A one-dimensional mixture of two Bose gases and two Fermi gases with contact repulsion

Spinless particles fill an infinite line, with ħ = 1, total density 1 and pair potentials λc δ(x − x′). We bound the ground-state energy per particle, E, at λ = 0.02, 0.1, 1 and 5.

Species | Density | Mass | c with A | c with B | c with C | c with D
A (boson) | 0.4 | 1 | 4 | 4 | 0 | 1
B (boson) | 0.3 | 2 | 4 | 4 | 1 | 2
C (fermion) | 0.2 | 0.5 | 0 | 1 | – | 2
D (fermion) | 0.1 | 1.25 | 1 | 2 | 2 | –

Bounds on E and e(γ) are rounded outwards (lower ones down, upper ones up). Gaps come from the printed numbers.

A Lieb–Liniger gas of density n, inverse mass μ and coupling g has the energy density μn³e(γ)/2, with γ = g/(μn). Here e rises from γ at weak coupling to π²/3, and is enclosed from its integral equation, at the unrounded γ. The lowest state of any symmetry is bosonic, so this is a lower bound for any set of species that share μ and g. Split H into such pieces, where the μ's of those that hold a species add to at most its 1/mass, and the g's of those that hold a pair to at most its λc. The pieces' energies add to a lower bound. Like fermions never meet, so their coupling counts as ∞.

λ | Piece | n | μ | g | γ | e(γ) ≥ | Energy
0.02 | ABD | 0.8 | 0.11 | 0.02 | 0.227 | 0.18462 | 0.005199
0.02 | AB | 0.7 | 0.389 | 0.06 | 0.220 | 0.17958 | 0.011980
0.02 | CD | 0.3 | 0.022 | 0.04 | 6.06 | 1.9267 | 0.000572
0.02 | C | 0.2 | 1.978 | ∞ | ∞ | 3.2898 | 0.026029
0.02 | D | 0.1 | 0.668 | ∞ | ∞ | 3.2898 | 0.001099
So E ≥ 0.04487. Unused coupling: BC 0.02, BD 0.02.
0.1 | ABD | 0.8 | 0.14 | 0.1 | 0.893 | 0.5855 | 0.02098
0.1 | BCD | 0.6 | 0.021 | 0.029 | 2.30 | 1.150 | 0.00261
0.1 | AB | 0.7 | 0.339 | 0.271 | 1.14 | 0.7067 | 0.04109
0.1 | CD | 0.3 | 0.094 | 0.171 | 6.06 | 1.927 | 0.00245
0.1 | A | 0.4 | 0.521 | 0.029 | 0.139 | 0.1183 | 0.00197
0.1 | C | 0.2 | 1.885 | ∞ | ∞ | 3.289 | 0.02480
0.1 | D | 0.1 | 0.545 | ∞ | ∞ | 3.289 | 0.00090
So E ≥ 0.0948. Unused coupling: AB 0.029, BC 0.071, BD 0.071.
1 | ABD | 0.8 | 0.2 | 1 | 6.25 | 1.951 | 0.0999
1 | AB | 0.7 | 0.298 | 2.2 | 10.5 | 2.347 | 0.1199
1 | CD | 0.3 | 0.598 | 2 | 11.1 | 2.385 | 0.0193
1 | A | 0.4 | 0.502 | 0.8 | 3.98 | 1.581 | 0.0254
1 | B | 0.3 | 0.002 | 0.8 | 1330 | 3.280 | 0.0001
1 | C | 0.2 | 1.402 | ∞ | ∞ | 3.289 | 0.0184
1 | D | 0.1 | 0.002 | ∞ | ∞ | 3.289 | 3×10⁻⁶
So E ≥ 0.283. Unused coupling: AB 0.8, BC 1, BD 1.
5 | ABD | 0.8 | 0.37 | 5 | 16.9 | 2.638 | 0.2499
5 | AB | 0.7 | 0.13 | 6.7 | 73.6 | 3.118 | 0.0695
5 | CD | 0.3 | 0.43 | 10 | 77.5 | 3.126 | 0.0181
5 | A | 0.4 | 0.5 | 8.3 | 41.5 | 2.995 | 0.0479
5 | C | 0.2 | 1.57 | ∞ | ∞ | 3.289 | 0.0207
So E ≥ 0.406. Unused coupling: AB 8.3, BB 8.3, BC 5, BD 5.

From above, a group of species shares one Lieb–Liniger wavefunction, with μ averaged over its particles and g over its pairs. Groups that overlap are independent, and add the mean field λc n n′ for each two of their species. Separate domains divide the line; n is then the density inside one, and its energy is weighted by its share.

λ | Group | Domain (share) | n | μ | g | γ | e(γ) ≤ | Energy
0.02 | AB | 1 (1) | 0.7 | 11/14 | 0.08 | 0.145 | 0.12329 | 0.016613
0.02 | C | 1 (1) | 0.2 | 2 | ∞ | ∞ | 3.2899 | 0.026319
0.02 | D | 1 (1) | 0.1 | 0.8 | ∞ | ∞ | 3.2899 | 0.001316
Mean field adds 0.004000, so E ≤ 0.04825.
0.1 | AB | 1 (1) | 0.7 | 11/14 | 0.4 | 0.727 | 0.4979 | 0.06709
0.1 | C | 1 (1) | 0.2 | 2 | ∞ | ∞ | 3.290 | 0.02632
0.1 | D | 1 (1) | 0.1 | 0.8 | ∞ | ∞ | 3.290 | 0.00132
Mean field adds 0.02000, so E ≤ 0.1148.
1 | A | 1 (0.67) | 40/67 | 1 | 4 | 6.70 | 2.008 | 0.1431
1 | C | 1 (0.67) | 20/67 | 2 | ∞ | ∞ | 3.290 | 0.0586
1 | D | 1 (0.67) | 10/67 | 0.8 | ∞ | ∞ | 3.290 | 0.0029
1 | B | 2 (0.33) | 10/11 | 0.5 | 4 | 8.80 | 2.219 | 0.1375
Mean field adds 0.1194, so E ≤ 0.462.
5 | A | 1 (0.56) | 5/7 | 1 | 20 | 28.0 | 2.869 | 0.2928
5 | C | 1 (0.56) | 5/14 | 2 | ∞ | ∞ | 3.290 | 0.0839
5 | B | 2 (0.31) | 30/31 | 0.5 | 20 | 41.3 | 2.994 | 0.2103
5 | D | 3 (0.13) | 10/13 | 0.8 | ∞ | ∞ | 3.290 | 0.0779
So E ≤ 0.665.

Method | λ = 0.02 | λ = 0.1 | λ = 1 | λ = 5
E ≥, pieces of one species (0.03 s per λ) | 0.03551 | 0.0565 | 0.120 | 0.146
E ≥, pieces of up to two species (0.08 s) | 0.04379 | 0.0895 | 0.271 | 0.377
E ≥, pieces of up to three species (0.1 s) | 0.04487 | 0.0948 | 0.283 | 0.406
E ≥, pieces of up to four species (0.1 s) | 0.04487 | 0.0948 | 0.283 | 0.406
E ≤, all independent | 0.04912 | 0.1247 | 0.801 | 3.547
E ≤, one group | 1.69429 | 1.6943 | 1.695 | 1.695
E ≤, all apart | 0.19195 | 0.3785 | 1.015 | 1.405
E ≤, best grouping | 0.04825 | 0.1148 | 0.462 | 0.665
best gap/upper bound | 7.0% | 17% | 39% | 39%